Cutting a Möbius ladder with 8 rungs into fragments: lower bounds in the Hubbard model

The 16 sites have one orbital each, and the 24 bonds are 1–2–…–16, 1–9, 1–16, 2–10, 3–11, 4–12, 5–13, 6–14, 7–15 and 8–16. The Hamiltonian is H = −t Σ hᵢⱼ + U Σ nᵢ↑nᵢ↓, where hᵢⱼ = Σσ (c†ᵢσ cⱼσ + h.c.) hops along a bond. Here t = 1 and U = 12, so energies are in units of t.

We bound E₀, the lowest energy of this finite lattice model with 15 electrons, using interacting pieces of at most six sites.

Bounds are rounded outwards (lower ones down, upper ones up). Gaps and percentages come from the printed numbers.

From above, the best determinant found, with Sᶻ = 3/2, gives −5.169 and a matrix-product state of bond dimension 200 gives E₀ ≤ −6.593, with a hopping energy of −10.3. For a lower bound, put xᵢ = nᵢ − 1 and qᵢ = xᵢ²/2. Since Σxᵢ = −1, the on-site terms equal 12Σqᵢ − 6, and any multiple μ(Σxᵢ + 1) can be subtracted. If H is cut into pieces, E₀ is at least the sum of their lowest eigenvalues, each taken over all electron numbers N and spins S (Anderson's bound).

Start with the stars (a site and its neighbours). Each term is shared equally among those of the 16 pieces that contain it. Here μ = −4.2, which leaves a constant of −1.8. Like pieces share a row.

piece | how many | N, S | energy ≥
−0.5(h₁₂ + h₂₃ + h₂,₁₀) + 3(q₁ + q₂ + q₃ + q₁₀) + 1.05(x₁ + x₂ + x₃ + x₁₀) | 16 | 3, 1/2 | −0.649

So E₀ ≥ −1.8 − 16×0.649 = −12.184.

The next table tunes the shares, then adds a free-electron piece that spans the whole graph (its minimum is −Σ|one-electron levels|), and then lets overlapping pieces trade terms Sᵢ·Sⱼ, xᵢxⱼ and longer hops that cancel in the sum. Each entry has its own tuned μ.

pieces | how many | sites in each | equal | tuned | free piece | trades | gap/hopping energy | seconds
bonds | 24 | 2 | −20.40 | −20.40 | −17.63 | −17.63 | 107% | 0.3
stars | 16 | 4 | −11.62 | −10.14 | −10.14 | −10.14 | 34% | 0.3
connected triples | 48 | 3 | −13.98 | −13.36 | −13.36 | −13.19 | 64% | 0.4
squares | 8 | 4 | −11.68 | −11.68 | −11.68 | −11.68 | 49% | 0.3
connected sets of four | 88 | 4 | −12.77 | −10.04 | −10.04 | −9.69 | 30% | 1.9
fused squares (joined in pairs where they share a bond) | 8 | 6 | −8.85 | −8.44 | −8.44 | −8.40 | 18% | 3.2
bonds with all their neighbours | 24 | 6 | −9.32 | −8.44 | −8.44 | −8.32 | 17% | 12

For the bonds with all their neighbours, the three steps remove 32%, 0% and 4% of the equal shares' gap.

Here is a whole certificate on the bonds with all their neighbours, with the shares from the column “tuned” rounded. Here μ = −4.01, which leaves a constant of −1.99. Copies are images under the symmetries of H. A piece's slack is its mean in the symmetry-averaged trial state less its bound.

piece | copies | N, S | energy ≥ | slack
−0.02(h₁₂ + h₃₄) − 0.01(h₂₃ + h₂,₁₀ + h₃,₁₁ + h₁₀,₁₁) + 0.07(q₁ + q₄) + 0.26(q₂ + q₃) + 0.05(q₁₀ + q₁₁) + 0.03(x₁ + x₄) + 0.08(x₂ + x₃) + 0.02(x₁₀ + x₁₁) | 16 | 5, 1/2 | −0.031 | 0.019
−0.47(h₁₂ + h₂₃ + h₉,₁₀ + h₁₀,₁₁) − 0.2(h₁₉ + h₃,₁₁) − 0.56h₂,₁₀ + 2.66(q₁ + q₃ + q₉ + q₁₁) + 5.92(q₂ + q₁₀) + 0.95(x₁ + x₃ + x₉ + x₁₁) + 1.85(x₂ + x₁₀) | 8 | 6, 0 | −0.766 | 0.215

So E₀ ≥ −1.99 − 16×0.031 − 8×0.766 = −8.614. The slacks of all copies add up to 2.024, which is this certificate's gap up to rounding, and 85% of that lies in the piece on {1, 2, 3, 9, 10, 11} and its images. The best entry in the table of all the cuts gives −8.32 ≤ E₀ ≤ −6.593.